Seven quantum particles joined as a network of 13 bonds: bounds from springs

Seven distinguishable particles of mass 1 move in the two-dimensional continuum at zero total momentum. They are bonded along 14, 15, 23, 24, 25, 26, 27, 34, 35, 46, 47, 56, 57, and H = Σpᵢ²/2mᵢ + Σ_bonds v(r), with ħ = 1. Bound the ground-state energy E for v = −1/r and v = r.

Bounds are rounded outwards (lower ones down, upper ones up), and the constants in their formulas in the safe direction. Percentages come from the printed numbers.

If the kinetic energy is at least Σap², with each p conjugate to its bond, then E is at least the sum of the lowest levels e(a) of ap² + v. The naive split divides each particle's 1/2m equally among its bonds. Any springs kr²/2 on the bonds give a split that wastes nothing: if their ground state has ⟨r²⟩ = D on a bond, then a = kD²/2 and p = Σₗ⟨rₗ·r⟩pₗ/⟨r²⟩ (optimized Hall–Post). In the tables D, a and e are rounded down in turn, and sums count each bond of a row. For k = 1 the normal modes' z = ω² solve (z − 2)(z − 3)²(z − 5)(z − 6)(z − 7) = 0, and are 2, 3, 3, 5, 6, 7, so Σω = ΣD ≈ 12.21.
bonds | naive a | D | a
14, 15 | 1/4 + 1/10 = 7/20 | 1.053867 | 0.555317
23, 26, 27 | 1/10 + 1/6 = 4/15 | 0.929231 | 0.431735
24, 25 | 1/10 + 1/10 = 1/5 | 0.829723 | 0.344220
34, 35, 46, 47, 56, 57 | 1/6 + 1/10 = 4/15 | 0.942458 | 0.444113

For v = −1/r, scaling gives e(a) = −1/a. The best springs obey k ∝ 1/D^(3/2), solved by iteration (0.06 s) and rounded.
bond | naive e | e at k = 1 | tuned k | D | a | e
14 (×2) | −2.858 | −1.801 | 0.5 | 1.4195 | 0.5037 | −1.986
23 (×3) | −3.750 | −2.317 | 0.82 | 1.0216 | 0.4279 | −2.337
24 (×2) | −5.000 | −2.906 | 1 | 0.8965 | 0.4018 | −2.489
34 (×6) | −3.750 | −2.252 | 0.77 | 1.0664 | 0.4378 | −2.285
Summing over bonds gives E ≥ −49.466 (naive), −29.877 (k = 1) and −29.671 (tuned k). Parabolas α + 1.94 kr²/2 that touch v lie above it, so envelope theory gives Σα + Σω ≤ −22.252 + 10.653 × √1.94, and E ≤ −7.414. A Gaussian with variances sD has ⟨H⟩ ≤ 2.6633/s − 15.752/√s, so E ≤ −23.291 at s = 0.114. Write it as exp(−ρ²/4s). Any function of this hyperradius ρ sees at most −0.88777∇² − 51.071/ρ in 12 dimensions, the operator that reproduces those terms, so E ≤ −24.280.
Thus −29.671 ≤ E ≤ −24.280. Relative to the best upper bound, the three splits fall short by 104%, 23% and 22%, and the envelope misses by 69%. Tuning the springs closes 4% of the gap left at k = 1.

For v = r, scaling gives e(a) ≥ 1.73721 a^(1/3). The best springs obey k ∝ 1/√D, solved by iteration (0.06 s) and rounded.
bond | naive e | e at k = 1 | tuned k | D | a | e
14 (×2) | 1.224 | 1.42790 | 0.87 | 1.120382 | 0.546036 | 1.41990
23 (×3) | 1.118 | 1.31297 | 0.94 | 0.955730 | 0.429307 | 1.31051
24 (×2) | 1.015 | 1.21748 | 1 | 0.847947 | 0.359507 | 1.23524
34 (×6) | 1.118 | 1.32540 | 0.93 | 0.975235 | 0.442253 | 1.32355
Summing over bonds gives E ≥ 14.540 (naive), 17.18207 (k = 1) and 17.18311 (tuned k). Parabolas α + 1.12 kr²/2 that touch v lie above it, so envelope theory gives Σα + Σω ≤ 6.225 + 11.783 × √1.12, and E ≤ 18.695. A Gaussian with variances sD has ⟨H⟩ ≤ 2.9456/s + 16.064 √s, so E ≤ 17.248 at s = 0.512. Functions of its hyperradius see at most −0.98187∇² + 4.7348 ρ in 12 dimensions, so E ≤ 17.232.
Thus 17.18311 ≤ E ≤ 17.232. Relative to the best upper bound, the three splits fall short by 16%, 0.29% and 0.28%, and the envelope misses by 8.5%. Tuning the springs closes 2% of the gap left at k = 1.